Weighted clusters for a compass–Heisenberg-type model on a partly bond-decorated Shastry–Sutherland lattice, K = (−1, −1, −1), J = −0.2

Spins 1/2 with Pauli matrices σ = (X, Y, Z) sit on the infinite Shastry–Sutherland lattice with an extra site on each bond of one kind. Its 2D cell has six sites (A1 to A4, B1, B2), and A4(0,1) is A4 shifted by (0,1) cells. Each cell's twelve bonds form three symmetry classes:
class 1, K₁ = −1: x-bonds A1–A2, A3–A4(0,1); y-bonds A1–A2(0,1), A3–A4 (original bonds, making chains)
class 2, K₂ = −1: z-bonds A1–A3, A1–A3(−1,0), A2–A4, A2–A4(−1,0) (original bonds, making chains)
class 3, K₃ = −1: x-bonds A1–B2, A3–B1; y-bonds A2–B1, A4–B2(1,−1) (making three-site paths)
H = Σ K σᵞᵢσᵞⱼ + J Σ σᵢ·σⱼ counts each bond once, with J = −0.2. Here γ is the bond's own axis. Bound the ground-state energy per site, e.

Bounds are rounded outwards (lower ones down, upper ones up). Unless stated otherwise, gaps and percentages come from the printed numbers.

Let k₁, k₂, k₃ be the means of ⟨σᵞσᵞ⟩ over each class and c₁, c₂, c₃ those of ⟨σ·σ⟩ over each class. Then e = −(2/3)k₁ − (2/3)k₂ − (2/3)k₃ − (2/15)c₁ − (2/15)c₂ − (2/15)c₃. A symmetry that permutes the bonds' axes permutes X, Y and Z with them, by a rotation that includes time reversal if the permutation is odd. One bond is diagonal in Bell states, with levels 1.6, 0.8, −1.2, −1.2. Term by term, e ≥ −2 × 1.2 = −2.4000.

Any state bounds e from above. These repeat a unit along the given cell vectors, perhaps with commuting or disjoint gates on top, so that interval arithmetic can evaluate them on the infinite lattice.
optimized unit | repeated by | e ≤
six unentangled spins | (1,0) (0,1) | −1.1321
six spins with 12 commuting gates exp(−iθSᶻSᶻ), one a bond, in local axes | (1,0) (0,1) | −1.2383
one 12-site cluster | (1,1) (1,−1) | −1.2305
one 12-site cluster joined by two 4-site gates | (1,1) (1,−1) | −1.2516

For Anderson's cluster bound, spread one cell's total couplings, −4 for k₁, −4 for k₂, −4 for k₃, −0.8 for c₁, −0.8 for c₂ and −0.8 for c₃, over the matching terms in a cluster, to make an operator W. Averaged over its symmetry copies, ⟨W⟩ = 6e in the ground state, so e ≥ λ/6 for its lowest eigenvalue λ. The weights can be tuned, and other terms added with weights that cancel over equivalent places, since neither changes that average. These are four of 34 clusters tried with tuned weights, each the best trade-off of bound and simplicity in its size range, except IV, picked as a weaker contrast:
I, A1 with four of its five neighbours and one further site: A1, B2, A2(0,1), A3(−1,0), A4(−1,1), A2
II, a square with four of its eight neighbours: A1, A2, B1, A3, A4, A4(0,1), A2(0,1), B2
III, A1 with its five neighbours and five further sites: A1, B2, A2(0,1), A3(−1,0), A4(−1,1), A2, A3, B1, A4(0,1), A4(−1,0), A4
IV, a square with seven of its eleven neighbours: A1, A2, A4, A3, B1, A1(1,0), A4(−1,0), A2(1,0), A3(−1,0), B2, B2(1,−1)

The table has certified lower bounds on e, with the number of free weights in brackets. The gap is from a row's best bound to the best trial state's energy, relative to that energy's magnitude, 1.2516.
cluster | sites | bonds by class | equal weights | tuned weights | added pair terms | added four-site terms | gap | seconds
I | 6 | 3+2+2 | −1.4723 | −1.4176 (8) | −1.4027 (22) | −1.4025 (72) | 12% | 0.3
II | 8 | 4+3+3 | −1.4719 | −1.3824 (14) | −1.3710 (44) | not run | 9.5% | 0.6
III | 11 | 6+6+4 | −1.4039 | −1.3334 (26) | −1.3124 (113) | not run | 4.9% | 19
IV | 11 | 4+6+4 | −1.5198 | −1.3791 (8) | −1.3574 (27) | not run | 8.5% | 4
On III, tuned weights close 46% of the gap from −1.4039 and added pair terms 14%.

Number the sites of IV from 1 to 11. Each row's terms share its weight evenly.
for | terms | equal weight | mean in a ground state of that W | tuned weight
k₁ | 1–2, 3–4 | −2 | 0.657 | −3.37
k₁ | 6–8, 7–9 | −2 | 0.892 | −0.63
k₂ | 1–4, 2–3 | −4/3 | 0.256 | −2.43
k₂ | 1–9, 3–8 | −4/3 | 0.315 | −0.34
k₂ | 2–7, 4–6 | −4/3 | 0.318 | −1.23
k₃ | 1–10, 3–11 | −2 | 0.901 | −0.41
k₃ | 2–5, 4–5 | −2 | 0.556 | −3.59
c₁ | 1–2, 3–4 | −0.4 | 0.808 | −1.14
c₁ | 6–8, 7–9 | −0.4 | 0.982 | 0.34
c₂ | 1–4, 2–3 | −4/15 | 0.699 | −0.08
c₂ | 1–9, 3–8 | −4/15 | 0.444 | −0.22
c₂ | 2–7, 4–6 | −4/15 | 0.661 | −0.5
c₃ | 1–10, 3–11 | −0.4 | 0.959 | −0.03
c₃ | 2–5, 4–5 | −0.4 | 0.850 | −0.77
Equal weights let k₃ be 0.556 on 2–5 but 0.901 on the equivalent 1–10. Tuning gives these two terms the weights −1.8 and −0.21, and both means become 0.543 in a mixture of the tuned W's lowest states. With these rounded weights, interval Cholesky factorization proves W ≥ −8.2743, so e ≥ −1.3791.

That optimum still tells apart operators that the lattice makes equivalent. Added terms equalize the sets (a), (b) and (c) in turn, each the best of up to four tried, using three of the 19 further free weights.
set | added terms | mean just before its turn | weight
(a) | X₃X₁₁, Y₁Y₁₀ | −0.090 | −0.05
(a) | X₂X₅, Y₄Y₅ | 0.318 | 0.05
(b) | X₃X₄, Y₁Y₂ | −0.179 | 0.11
(b) | X₇X₉, Y₆Y₈ | −0.412 | −0.11
(c) | Z₁Z₆, Z₃Z₇ | 0.600 | 0.61
(c) | Z₂Z₈, Z₄Z₉ | 0.441 | −0.61
The 14 earlier weights are now −3.36, −0.64, −2.4, 0, −1.6, −0.22, −3.78, −1.11, 0.31, −0.27, −0.23, −0.3, −0.08, −0.72. With this rounding, W ≥ −8.1780, so e ≥ −1.3630, a gain of 0.0161. With unrounded weights, the three steps bring 24%, 19% and 57% of the gain. The table's −1.3574 comes from a separate certificate, with all 27 free weights tuned to seven decimals.

The best lower bound is the table's entry for III with added pair terms, whose certificate isn't printed. So −1.3124 ≤ e ≤ −1.2516, which is 0.1195 to 0.1803 below the unentangled state's −1.1321. Diagonalizing 12 sites with periods (1,1) (1,−1) gives an uncertified −1.2649.
uncertified mean | optimum of cluster III | best trial state | difference × coefficient in e
k₁ | 0.4284 | 0.2799 | 0.0990
k₂ | 0.5026 | 0.6269 | −0.0829
k₃ | 0.5764 | 0.4591 | 0.0782
c₁ | 0.7613 | 0.8767 | −0.0154
c₂ | 0.7745 | 0.8592 | −0.0113
c₃ | 0.7702 | 0.8216 | −0.0069
The last column adds up to 0.0607, which differs from cluster III's gap of 0.0608 owing to rounding.

Retuning cluster III, without added terms, at other values of J gives these bounds, beside some of its uncertified means:
J | e ≥ | c₁ | c₂ | c₃
−0.8 | −2.4015 | 0.95 | 0.94 | 0.94
−0.6 | −2.0282 | 0.93 | 0.92 | 0.91
−0.4 | −1.6683 | 0.89 | 0.88 | 0.86
0 | −1.0556 | 0.45 | 0.52 | 0.61
0.2 | −0.9245 | −0.01 | 0.34 | 0.37
0.6 | −0.8503 | −0.90 | −0.89 | −1.28
Used as a trial state at another J, the original ground state has energy e + ((2/3)c₁ + (2/3)c₂ + (2/3)c₃)(J + 0.2), which can't be below that row's bound. Since e ≤ −1.2516, J = 0 gives (2/3)c₁ + (2/3)c₂ + (2/3)c₃ ≥ (−1.0556 + 1.2516)/0.2 ≥ 0.980 and J = −0.8 gives (2/3)c₁ + (2/3)c₂ + (2/3)c₃ ≤ (−2.4015 + 1.2516)/(−0.6) ≤ 1.917.